Temple and Schur bounds for Mn₅ as a 5-site fragment of the square lattice

Sites 1, 4, 5 are Mn³⁺ (s = 2); sites 2, 3 are Mn⁴⁺ (s = 3/2). H = Σ J Sᵢ·Sⱼ over 5 bonds (model values, cm⁻¹):
J = 70 on 2–5
J = 60 on 1–2
J = 20 on 1–4, 4–5
J = −10 on 2–3
Bound E(S), the lowest energy of total spin S, and find the ground state's spin.

Bounds are rounded outwards (lower ones down, upper ones up), and the squared elements w and the terms of Schur's sum are rounded up. Errors and differences come from the printed numbers.

With S(…) summing spins, H is H₀ = 60 S(1,5)·S₂ + 20 S(1,2,5)·S₄ plus V = −10 S₂·S₃ − 20 S₂·S₄ + 10 S₂·S₅. If S(1,5), S(1,2,5) and S(1,2,4,5) have spins a, b and c, H₀ has Kambe's levels ε = −30 a(a+1) + 20 b(b+1) + 10 c(c+1) − 172.5. Piece by piece,
  −10 S₂·S₃ ≥ −10×(3/2)×(3/2) = −22.5
  −20 S₂·S₄ ≥ −20×(3/2)×2 = −60
  10 S₂·S₅ ≥ −10×(3/2)×(2 + 1) = −45
So V ≥ −22.5 − 60 − 45 = −127.5.

By Weyl, a sector's nth level is at least its nth ε − 127.5; ρ is this bound for n = 2. Its first Kambe state has ⟨H⟩ = η ≥ E, where each bond of V adds J × projection factors × the dot product of the groups it joins. V's squared elements w to other states follow from 6j symbols, and only nonzero ones are listed. Temple gives E ≥ η − Σw/(ρ − η) if η < ρ. The Schur complement gives E ≥ L if L < ρ and Σ w/(ε − 127.5 − L) ≤ η − L.

S = 1, 36 multiplets: (a, b, c) = (4, 5/2, 1/2) at ε = −590, (4, 5/2, 3/2) at −560, (4, 5/2, 5/2) at −510, (3, 3/2, 1/2) at −450, …
  η = −590 − 10×(−1)×(−5/4) − 20×(−3/7)×(−7) + 10×(1/2)×(−15/2) = −700, and ρ = −687.5.
  To (4, 5/2, 3/2) at −560: w = 10²×5/7 < 71.43
  To (4, 7/2, 3/2) at −420: w = 10²×25/14 < 178.6
  To (3, 5/2, 1/2) at −350: w = 10²×135/112 < 120.6
  Temple: E ≥ −700 − 370.63/12.5 ≥ −729.66, worse than Weyl's −717.5.
  Schur: L = −705.61 works, as 71.43/18.11 + 178.6/158.11 + 120.6/228.11 ≤ 3.945 + 1.13 + 0.529 = 5.604 ≤ 5.61.

S = 2, 50 multiplets: (a, b, c) = (4, 5/2, 1/2) at ε = −590, (4, 5/2, 3/2) at −560, (4, 5/2, 5/2) at −510, (3, 3/2, 1/2) at −450, …
  η = −590 − 10×(−1)×(3/4) − 20×(−3/7)×(−7) + 10×(1/2)×(−15/2) = −680, and ρ = −687.5.
  To (4, 5/2, 3/2) at −560: w = 10²×9/7 < 128.6
  To (4, 7/2, 3/2) at −420: w = 10²×45/14 < 321.5
  To (3, 5/2, 1/2) at −350: w = 10²×135/112 < 120.6
  Temple fails, as η ≥ ρ.
  Schur: L = −696.7 works, as 128.6/9.2 + 321.5/149.2 + 120.6/219.2 ≤ 13.979 + 2.155 + 0.551 = 16.685 ≤ 16.7.

S = 0, 13 multiplets: (a, b, c) = (4, 5/2, 3/2) at ε = −560, (3, 3/2, 3/2) at −420, (4, 7/2, 3/2) at −420, (3, 5/2, 3/2) at −320, …
  η = −560 − 10×(−13/35)×(−15/4) − 20×(−3/7)×(−11/2) + 10×(1/2)×(−15/2) = −4610/7, between −658.572 and −658.571, and ρ = −547.5.
  To (4, 7/2, 3/2) at −420: w = (−10 + 20)²×90/49 < 183.7
  To (3, 5/2, 3/2) at −320: w = 10²×135/112 < 120.6
  Temple: E ≥ −658.572 − 304.3/111.071 ≥ −661.32.
  Schur: L = −660.76 works, as 183.7/113.26 + 120.6/213.26 ≤ 1.622 + 0.566 = 2.188 ≤ 2.188.

S = 3, 52 multiplets: (a, b, c) = (4, 5/2, 3/2) at ε = −560, (4, 5/2, 5/2) at −510, (4, 5/2, 7/2) at −440, (3, 3/2, 3/2) at −420, …
  η = −560 − 10×(−13/35)×(9/4) − 20×(−3/7)×(−11/2) + 10×(1/2)×(−15/2) = −4454/7, between −636.2858 and −636.2857, and ρ = −637.5.
  To (4, 5/2, 5/2) at −510: w = 10²×1296/1225 < 105.8
  To (4, 7/2, 3/2) at −420: w = (−3×10 − 5×20)²×18/245 < 1241.7
  To (4, 7/2, 5/2) at −370: w = 10²×648/245 < 264.49
  To (3, 5/2, 3/2) at −320: w = 10²×135/112 < 120.54
  Temple fails, as η ≥ ρ.
  Schur: L = −655.79 works, as 105.8/18.29 + 1241.7/108.29 + 264.49/158.29 + 120.54/208.29 ≤ 5.7846 + 11.4665 + 1.671 + 0.5788 = 19.5009 ≤ 19.5042.

Diagonalization certifies −702.9477 ≤ E(1) ≤ −702.9476. Errors from that upper end, relative to η − E ≈ −700 + 702.9476 = 2.9476, with Schur and Ritz keeping the lowest Kambe states exactly:
  Weyl: ≥ −717.5 (494%)
  Temple: ≥ −729.66 (906%)
  1 state: ≥ −705.61 (90%), ≤ −700 (100%)
  2 states: ≥ −703.84 (30%), ≤ −701.53 (48%)
  3 states: ≥ −703.83 (30%), ≤ −701.54 (48%)
  6 states: ≥ −703.14 (6.5%), ≤ −702.57 (13%)
  9 states: ≥ −702.9554 (0.26%), ≤ −702.929 (0.63%)
  17 states: ≥ −702.9498 (0.075%), ≤ −702.9433 (0.15%)
Second-order perturbation theory, −700 − 71.43/30 − 178.6/170 − 120.6/240 ≈ −703.93, is too low by 33% of η − E.

For other spins Weyl gives E(4) ≥ −637.5 from (4, 5/2, 5/2), E(5) ≥ −567.5 from (4, 5/2, 7/2), E(6) ≥ −477.5 from (4, 5/2, 9/2), and no less for the rest. So S = 1 is lowest, by between −696.7 + 702.9476 = 6.2476 and −680 + 702.9477 = 22.9477 cm⁻¹.